A sum of squares for free fermions on a graph of five sites and five bonds

The c are fermion operators, and n = c†c. There are N particles. Enclose the lowest eigenvalue E₀ of
  (a) H = −(c†₁c₂ + c†₂c₃ + 3c†₂c₄ + c†₃c₄ + c†₄c₅ + h.c.); N = 3
  (b) H = n₃ + (2c†₁c₂ − c†₂c₃ + 2c†₂c₄ − c†₃c₄ − c†₄c₅ + h.c.); N = 3

Bounds are rounded outwards (lower ones down, upper ones up). Unless stated otherwise, percentages come from the rounded numbers as printed.

(a) The aim is to write the energy as a constant plus squares A†A, whose means cannot be negative. H is unchanged by complex conjugation and the site permutation (1 5)(2 4). Average the ground state over the group that these generate, and write ≃ between operators that then have equal means. Then H ≃ −4c†₁c₂ − 4c†₂c₃ − 6c†₂c₄. Take
  A₁ = c₁ − 4c₂ + 4c₄ − c₅
    A₁†A₁ = n₁ + 16n₂ + 16n₄ + n₅ − (4c†₁c₂ − 4c†₁c₄ + c†₁c₅ + 16c†₂c₄ − 4c†₂c₅ + 4c†₄c₅ + h.c.) ≃ 2n₁ + 32n₂ − 16c†₁c₂ + 16c†₁c₄ − 2c†₁c₅ − 32c†₂c₄
  A₂ = 5c†₂ + 4c†₃ + 5c†₄
    A₂†A₂ = 66 − 25n₂ − 16n₃ − 25n₄ − (20c†₂c₃ + 25c†₂c₄ + 20c†₃c₄ + h.c.) ≃ 66 − 50n₂ − 16n₃ − 80c†₂c₃ − 50c†₂c₄
  A₃ = 8c†₁ + 7c†₂ + 3c†₄
    A₃†A₃ = 122 − 64n₁ − 49n₂ − 9n₄ − (56c†₁c₂ + 24c†₁c₄ + 21c†₂c₄ + h.c.) ≃ 122 − 64n₁ − 58n₂ − 112c†₁c₂ − 48c†₁c₄ − 42c†₂c₄
  (Σn − 3) ≃ −3 + 2n₁ + 2n₂ + n₃, whose mean is 0
Let W = 3A₁†A₁ + 2A₂†A₂ + A₃†A₃ + 31(Σn − 3), and compare it with the energy term by term:
operator | coefficient in W | in 40H
c†₁c₂ | 3·(−16) − 112 = −160 | −160
c†₂c₃ | 2·(−80) = −160 | −160
c†₂c₄ | 3·(−32) + 2·(−50) − 42 = −238 | −240
n₁ | 3·2 − 64 + 31·2 = 4 | 0
c†₁c₄ | 3·16 − 48 = 0 | 0
c†₁c₅ | 3·(−2) = −6 | 0
n₂ | 3·32 + 2·(−50) − 58 + 31·2 = 0 | 0
n₃ | 2·(−16) + 31 = −1 | 0
1 | 2·66 + 122 + 31·(−3) = 161 | 0
So 40H ≃ W − 161 − 4n₁ + n₃ + 6c†₁c₅ − 2c†₂c₄. As ⟨W⟩ ≥ 0 and products of n's have means in [0, 1] and the other terms in [−½, ½], E₀ ≥ (−161 − 4 − 3 − 1)/40 = −4.225.

For an upper bound, take the state (unnormalized; a ket lists its sites' occupations, and its own creation operators stand in the order of those sites):
  2|11100⟩ − 2|11010⟩ − 6|11001⟩ − 4|10110⟩ − 5|10101⟩ − 6|10011⟩ − 2|01110⟩ − 4|01101⟩ − 2|01011⟩ + 2|00111⟩ on sites 1, 2, 3, 4 and 5, with ⟨c†₁c₂⟩ = ⟨c†₄c₅⟩ = 40/149, ⟨c†₂c₃⟩ = ⟨c†₃c₄⟩ = 34/149, ⟨c†₂c₄⟩ = 52/149
This gives −4·(40/149) − 4·(34/149) − 6·(52/149) = −608/149 from the hopping. So ⟨H⟩ = −608/149 ≤ −4.0805.

Hence −4.225 ≤ E₀ ≤ −4.0805, a gap of 3.5% of the energy that the trial state gains by hopping (4.081). Numerically (uncertified) E₀ ≈ −4.0941, so the lower bound has 91% of the slack. Of the unrounded lower bound's slack in the ground state, in shares rounded to add up, the squares in turn hold 5%, under 1%, 22%, and the leftover terms 73%.

(b) H is unchanged by complex conjugation. Average the ground state over the group that this generates, and write ≃ between operators that then have equal means. Then H ≃ n₃ + 4c†₁c₂ − 2c†₂c₃ + 4c†₂c₄ − 2c†₃c₄ − 2c†₄c₅. Take
  A₁ = 3c₁ + 9c₂ − 9c₃ + 10c₄ − 3c₅
    A₁†A₁ = 9n₁ + 81n₂ + 81n₃ + 100n₄ + 9n₅ + (27c†₁c₂ − 27c†₁c₃ + 30c†₁c₄ − 9c†₁c₅ − 81c†₂c₃ + 90c†₂c₄ − 27c†₂c₅ − 90c†₃c₄ + 27c†₃c₅ − 30c†₄c₅ + h.c.) ≃ 9n₁ + 81n₂ + 81n₃ + 100n₄ + 9n₅ + 54c†₁c₂ − 54c†₁c₃ + 60c†₁c₄ − 18c†₁c₅ − 162c†₂c₃ + 180c†₂c₄ − 54c†₂c₅ − 180c†₃c₄ + 54c†₃c₅ − 60c†₄c₅
  A₂ = 4c₁ + 4c₂ − c₃ + 2c₄
    A₂†A₂ = 16n₁ + 16n₂ + n₃ + 4n₄ + (16c†₁c₂ − 4c†₁c₃ + 8c†₁c₄ − 4c†₂c₃ + 8c†₂c₄ − 2c†₃c₄ + h.c.) ≃ 16n₁ + 16n₂ + n₃ + 4n₄ + 32c†₁c₂ − 8c†₁c₃ + 16c†₁c₄ − 8c†₂c₃ + 16c†₂c₄ − 4c†₃c₄
  A₃ = 7c†₁ − 7c†₂ − 3c†₃ − 3c†₅
    A₃†A₃ = 116 − 49n₁ − 49n₂ − 9n₃ − 9n₅ + (49c†₁c₂ + 21c†₁c₃ + 21c†₁c₅ − 21c†₂c₃ − 21c†₂c₅ − 9c†₃c₅ + h.c.) ≃ 116 − 49n₁ − 49n₂ − 9n₃ − 9n₅ + 98c†₁c₂ + 42c†₁c₃ + 42c†₁c₅ − 42c†₂c₃ − 42c†₂c₅ − 18c†₃c₅
  A₄ = 3c†₁ − 7c†₂ + c†₃ + 9c†₄ + 5c†₅
    A₄†A₄ = 165 − 9n₁ − 49n₂ − n₃ − 81n₄ − 25n₅ + (21c†₁c₂ − 3c†₁c₃ − 27c†₁c₄ − 15c†₁c₅ + 7c†₂c₃ + 63c†₂c₄ + 35c†₂c₅ − 9c†₃c₄ − 5c†₃c₅ − 45c†₄c₅ + h.c.) ≃ 165 − 9n₁ − 49n₂ − n₃ − 81n₄ − 25n₅ + 42c†₁c₂ − 6c†₁c₃ − 54c†₁c₄ − 30c†₁c₅ + 14c†₂c₃ + 126c†₂c₄ + 70c†₂c₅ − 18c†₃c₄ − 10c†₃c₅ − 90c†₄c₅
  (Σn − 3) = −3 + n₁ + n₂ + n₃ + n₄ + n₅, whose mean is 0
Let W = A₁†A₁ + 3A₂†A₂ + 2A₃†A₃ + 2A₄†A₄ + 59(Σn − 3):
operator | in W | in 120H
c†₁c₂ | 54 + 3·32 + 2·98 + 2·42 = 430 | 480
c†₂c₃ | −162 + 3·(−8) + 2·(−42) + 2·14 = −242 | −240
c†₂c₄ | 180 + 3·16 + 2·126 = 480 | 480
c†₃c₄ | −180 + 3·(−4) + 2·(−18) = −228 | −240
c†₄c₅ | −60 + 2·(−90) = −240 | −240
n₃ | 81 + 3 + 2·(−9) + 2·(−1) + 59 = 123 | 120
n₁ | 9 + 3·16 + 2·(−49) + 2·(−9) + 59 = 0 | 0
c†₁c₃ | −54 + 3·(−8) + 2·42 + 2·(−6) = −6 | 0
c†₁c₄ | 60 + 3·16 + 2·(−54) = 0 | 0
c†₁c₅ | −18 + 2·42 + 2·(−30) = 6 | 0
n₂ | 81 + 3·16 + 2·(−49) + 2·(−49) + 59 = −8 | 0
c†₂c₅ | −54 + 2·(−42) + 2·70 = 2 | 0
c†₃c₅ | 54 + 2·(−18) + 2·(−10) = −2 | 0
n₄ | 100 + 3·4 + 2·(−81) + 59 = 9 | 0
n₅ | 9 + 2·(−9) + 2·(−25) + 59 = 0 | 0
1 | 2·116 + 2·165 + 59·(−3) = 385 | 0
So 120H ≃ W − 385 + 8n₂ − 3n₃ − 9n₄ + 50c†₁c₂ + 6c†₁c₃ − 6c†₁c₅ + 2c†₂c₃ − 2c†₂c₅ − 12c†₃c₄ + 2c†₃c₅. Thus E₀ ≥ (−385 − 3 − 9 − 25 − 3 − 3 − 1 − 1 − 6 − 1)/120 = −437/120 ≥ −3.6417.

For an upper bound, take the state:
  |11100⟩ − 2|11001⟩ + 2|10110⟩ + 3|10101⟩ + 5|10011⟩ − 2|01110⟩ − 4|01101⟩ − 5|01011⟩ − 3|00111⟩ on sites 1, 2, 3, 4 and 5, with ⟨c†₁c₂⟩ = −41/97, ⟨c†₂c₃⟩ = 9/97, ⟨c†₂c₄⟩ = −24/97, ⟨c†₃c₄⟩ = 35/97, ⟨c†₄c₅⟩ = 14/97, ⟨n₃⟩ = 43/97
This gives 4·(−41/97) − 2·(9/97) + 4·(−24/97) − 2·(35/97) − 2·(14/97) = −376/97 from the hopping and 43/97 from the site terms. So ⟨H⟩ = −333/97 ≤ −3.4329.

Hence −3.6417 ≤ E₀ ≤ −3.4329, a gap of 5.4% of the energy that the trial state gains by hopping (3.876). Numerically E₀ ≈ −3.4417, so the lower bound has 96% of the slack. The squares hold 3%, 2%, under 1%, 2%, and the leftover terms 93%.